A static Holstein distortion of the t–J model on a chain with triangles and eight sites per cell at n = 3/4

Spin-½ electrons move on an infinite one-dimensional lattice with sites A, B, C, D, E, F, G and L in each cell, and the operators c are projected so that no site is doubly occupied. Each cell's bonds, with the far end's cell offset in brackets, are of five types:
  α: A–B, E–F
  β: B–C, F–G
  γ: B–D, F–L
  δ: C–D, G–L
  ζ: C–G, G–C(1)
Coordination numbers are 1 for A and E, 3 for B and F, 4 for C and G, and 2 for D and L.

  H = Σ_bonds [−t T_ij + J(S_i·S_j − (1/4) n_i n_j)],

with T_ij = Σ_σ (c†_iσ c_jσ + h.c.), n_i = n_i↑ + n_i↓ and S_i the spin at i. Here t = 1 and J = 0.2. There are n = 3/4 electrons per site, or 6 per cell, and e is the ground-state energy per site. A static distortion adds u n_i to H on C, and subtracts it on G, at an elastic cost Ku² per site, with |u| ≤ 4. For which K does the minimum of Φ = e(u) + Ku² provably lie at u ≠ 0, and where?

Bounds on e, Φ and |u| are rounded outwards (lower ones down, upper ones up), and the limits on K down. Gaps come from the printed numbers.

Lower bounds come from Anderson's argument. In a symmetry-averaged state equivalent terms have equal means, so one cell of H − μ Σ n_i has the same mean as any cluster operator h with the same total coefficient for each type of term. That mean is at least the lowest level of h over all particle numbers, or the sum of these if several clusters share h. The equivalent sites are A ~ E, B ~ F, C ~ G and D ~ L. At u ≠ 0 only the symmetries that keep the distortion count, so some types split. The coefficients are optimized on the sites A0 B0 C0 D0 G0 (I) and C0 E0 F0 G0 L0 (II), and then on A0 B0 C0 D0 E0 F0 G0 L0 C1, there with T_ij and S_i·S_j allowed on further pairs, in 3 s a point. Sites are named by position, so B1 is site B of cell 1. Upper bounds are from matrix-product states of bond dimension up to 56. The gap between the two is given relative to the energy 0.6112 that the undistorted trial state gains over uncorrelated sites, filled at random. At u = 0 these have energy −0.0352.

At u = 0, with sites numbered from 1 as listed, the coefficients on five sites, at μ = 1.11, round to
  h on I = −1.03 T_12 − 1.03 T_23 − 1.03 T_24 − 1.03 T_34 − 1.03 T_35 + 0.21 S_1·S_2 + 0.21 S_2·S_3 + 0.21 S_2·S_4 + 0.21 S_3·S_4 + 0.21 S_3·S_5 − 0.05 n_1 n_2 − 0.05 n_2 n_3 − 0.05 n_2 n_4 − 0.04 n_3 n_4 − 0.06 n_3 n_5 − 1.14 n_1 − 1.14 n_2 − 0.96 n_3 − 0.19 n_5 − 1.15 n_4.
  h on II = −0.97 T_23 − 0.97 T_34 − 0.97 T_35 − 0.97 T_45 − 0.97 T_14 + 0.19 S_2·S_3 + 0.19 S_3·S_4 + 0.19 S_3·S_5 + 0.19 S_4·S_5 + 0.19 S_1·S_4 − 0.05 n_2 n_3 − 0.05 n_3 n_4 − 0.05 n_3 n_5 − 0.06 n_4 n_5 − 0.04 n_1 n_4 − 1.08 n_2 − 1.08 n_3 − 0.18 n_1 − 0.89 n_4 − 1.07 n_5.
With 0, 1, 2, … electrons the lowest levels are about 0.00, −3.42, −5.39, −6.265, −6.264, −5.22 on I; 0.00, −3.22, −5.07, −5.897, −5.891, −4.90 on II. The proved minima give e ≥ [−6.2648 − 5.8970 + 1.11 × 6]/8 ≥ −0.6878. A separate certificate, not shown, has less rounded coefficients, and its own minima over all particle numbers give −0.6873.

At u = 2, the coefficients on five sites, at μ = 1.17, round to
  h on I = −T_12 − T_23 − T_24 − T_34 − 0.86 T_35 + 0.2 S_1·S_2 + 0.2 S_2·S_3 + 0.2 S_2·S_4 + 0.2 S_3·S_4 + 0.33 S_3·S_5 − 0.05 n_1 n_2 − 0.05 n_2 n_3 − 0.05 n_2 n_4 − 0.05 n_3 n_4 − 0.1 n_3 n_5 + 0.97 n_3 − 0.17 n_5 − 1.17 n_1 − 1.17 n_2 − 1.17 n_4.
  h on II = −1.14 T_14 − T_23 − T_34 − T_35 − T_45 + 0.07 S_1·S_4 + 0.2 S_2·S_3 + 0.2 S_3·S_4 + 0.2 S_3·S_5 + 0.2 S_4·S_5 − 0.05 n_2 n_3 − 0.05 n_3 n_4 − 0.05 n_3 n_5 − 0.05 n_4 n_5 − 0.14 n_1 − 3 n_4 − 1.17 n_2 − 1.17 n_3 − 1.17 n_5.
The levels are about 0.00, −3.01, −4.60, −5.200, −5.198, −3.47 on I; 0.00, −4.32, −6.72, −7.794, −7.793, −7.16 on II. The proved minima give e ≥ [−5.2001 − 7.7936 + 1.17 × 6]/8 ≥ −0.7468. A separate certificate with less rounded coefficients gives −0.7465.

The table's other lower bounds, including all those on 9 sites, come from separate certificates that are not shown. Unless stated otherwise, what follows uses the better lower bound in each row.
u | lower bound, 5 sites | lower bound, 9 sites | upper bound | gap
0 | −0.6873 | −0.6510 | −0.6464 | 0.75%
0.25 | −0.6882 | −0.6611 | – | –
0.5 | −0.6911 | −0.6636 | −0.6504 | 2.2%
1 | −0.7024 | −0.6747 | −0.6626 | 2.0%
1.5 | −0.7210 | −0.6936 | −0.6825 | 1.8%
2 | −0.7465 | −0.7198 | −0.7097 | 1.7%
2.5 | −0.7780 | −0.7525 | −0.7434 | 1.5%
3 | −0.8149 | −0.7908 | −0.7825 | 1.4%
4 | −0.9009 | −0.8801 | – | –

The lattice distorts if some trial state has Φ below the lower bound at u = 0:
  u = 0.5: −0.6504 is too high
  u = 1: (−0.6510 + 0.6626)/1² proves it for K < 0.011
  u = 1.5: (−0.6510 + 0.6825)/1.5² proves it for K < 0.014
  u = 2: (−0.6510 + 0.7097)/2² proves it for K < 0.014
  u = 2.5: (−0.6510 + 0.7434)/2.5² proves it for K < 0.014
  u = 3: (−0.6510 + 0.7825)/3² proves it for K < 0.014
So u ≠ 0 for every K < 0.014. The bound from five sites would reach K < 0.010. If the trial energy at u = 0 were exact, the limit would be 0.016.

A symmetry reverses u, and e is concave in u since H is linear in it. So between grid points e lies above the chords of the lower bounds. At K = 0.012 the best trial state has Φ ≤ −0.7825 + 0.012 × 3² ≤ −0.6745.
range of u | slope of the chord | Φ is at least | verdict
0 to 0.25 | −0.0404 | −0.6604 | excluded
0.25 to 0.5 | −0.01 | −0.6607 | excluded
0.5 to 1 | −0.0222 | −0.6628 | excluded
1 to 1.5 | −0.0378 | −0.6666 | excluded
1.5 to 2 | −0.0524 | −0.6718 | excluded
2 to 2.5 | −0.0654 | −0.6775 | possible
2.5 to 3 | −0.0766 | −0.6828 | possible
3 to 4 | −0.0893 | −0.6891 | possible
Solving for the crossings, and rounding outwards, leaves 2.17 ≤ |u| ≤ 4.

At K = 0.0081, u = 3 gives Φ ≤ −0.7096, which leaves 2.72 ≤ |u| ≤ 4. At K = 0.02, u = 0 gives Φ ≤ −0.6464, which leaves |u| ≤ 1.7. At K = 0.07, u = 0 gives Φ ≤ −0.6464, which leaves |u| ≤ 0.5.